Glauber dynamics of the three-state Potts model on the square lattice

Every site of the square lattice (each site has 4 neighbours) has a colour a, b or c. A configuration's weight has a factor 3/2 per bond with equal colours. At rate 1 each site is redrawn given the rest. Bound the generator's least nonzero decay rate Δ, for all large periodic systems whose sides are multiples of 6 cells.

All bounds and ranges are rounded outwards (lower limits down, upper ones up). The percentage width comes from the printed bounds.

Dobrushin's bound. A one-site difference between two coupled copies heals at rate 1. It spreads to a neighbour no faster than its influence, the total variation by which it changes that neighbour's law. So Δ ≥ 1 − Σ influence. Throughout, outside neighbours are treated as independent, even if shared or adjacent, which only adds cases. A site's law, as one neighbour (the partner) changes, with one row for each value of its odds, up to symmetry:
other neighbours | odds a:b:c without the partner | odds if the partner is a, b, c | influence
abc | 1:1:1 | 3:2:2, 2:3:2, 2:2:3 | 1/7
aab | 9:6:4 | 27:12:8, 9:9:4, 3:2:2 | 171/1034
aaa | 27:8:8 | 81:16:16, 27:12:8, 27:8:12 | 756/5311
With the largest influences rounded up, 1 − (4·0.1654) gives Δ ≥ 0.3384.

Pairs. Minus the generator is a sum H of projectors hₓ = 1 − (conditional average over site x), which commute unless adjacent, so H² ≥ H + Σ{h,h′} over bonds. Also {h,h′} ≥ −c(h + h′), with c the two sites' maximal correlation given the rest. The largest distinct values:
their odds without each other | joint weights | c²
27:8:8, 9:6:4 | [[729,324,216], [144,144,64], [144,96,96]] | 0.02242
9:6:4, 9:6:4 | [[81,36,24], [36,36,16], [24,16,16]] | 0.02607
9:6:4, 9:4:6 | [[243,72,108], [108,72,72], [72,32,72]] | 0.02390
9:6:4, 6:9:4 | [[27,27,12], [12,27,8], [8,12,8]] | 0.02535
9:6:4, 1:1:1 | [[27,18,18], [12,18,12], [8,8,12]] | 0.02306
9:6:4, 6:4:9 | [[81,36,81], [36,36,54], [24,16,54]] | 0.02132
So c ≤ 0.1615. Then 1 − (4·0.1615) gives Δ ≥ 0.354.

Clusters. A semidefinite program shares the products in H² among the bonds and the connected sets of k sites, so that each set's Σb{h,h′} + Σah is ≥ 0 for every boundary. Then Δ ≥ 1 − Σa, summed over the sets that contain a site.
k | shapes | boundary cases | Δ ≥ (each a constant) | Δ ≥ (each a depends on the neighbours) | unknowns in the latter | seconds
2 | 1 | 55 | 0.354 | 0.377 | 30 | 0.08
3 | 1 | 385 | 0.365 | 0.392 | 98 | 5
Without the positive products of non-neighbours, k = 3 gives 0.389.

Upper bound. Δ ≤ ⟨H²⟩/⟨H⟩ for any test function. Take Σεₓuₓ, with u = 1, 0, 0 on a, b, c and ε of one sign. With dₓ = hₓuₓ, the ratio is 1 + 2Σ_bonds Re(ε*ε′)⟨dd′⟩/Σ_sites |ε|²⟨d²⟩. Each average lies between its extremes over all boundary conditions of a surrounding patch:
patch | ⟨d²⟩ | ⟨dd′⟩ | Δ ≤
8 sites (0.03 s) | 0.185 to 0.225 | −0.033 to −0.0232 | 0.588
10 sites (0.05 s) | 0.191 to 0.222 | −0.0322 to −0.0241 | 0.566
12 sites (0.1 s) | 0.193 to 0.219 | −0.0313 to −0.0249 | 0.546
Per cell, the last is 1 + (−4·0.0249)/(0.219). So 0.392 ≤ Δ ≤ 0.546, a width of 28% of the upper bound.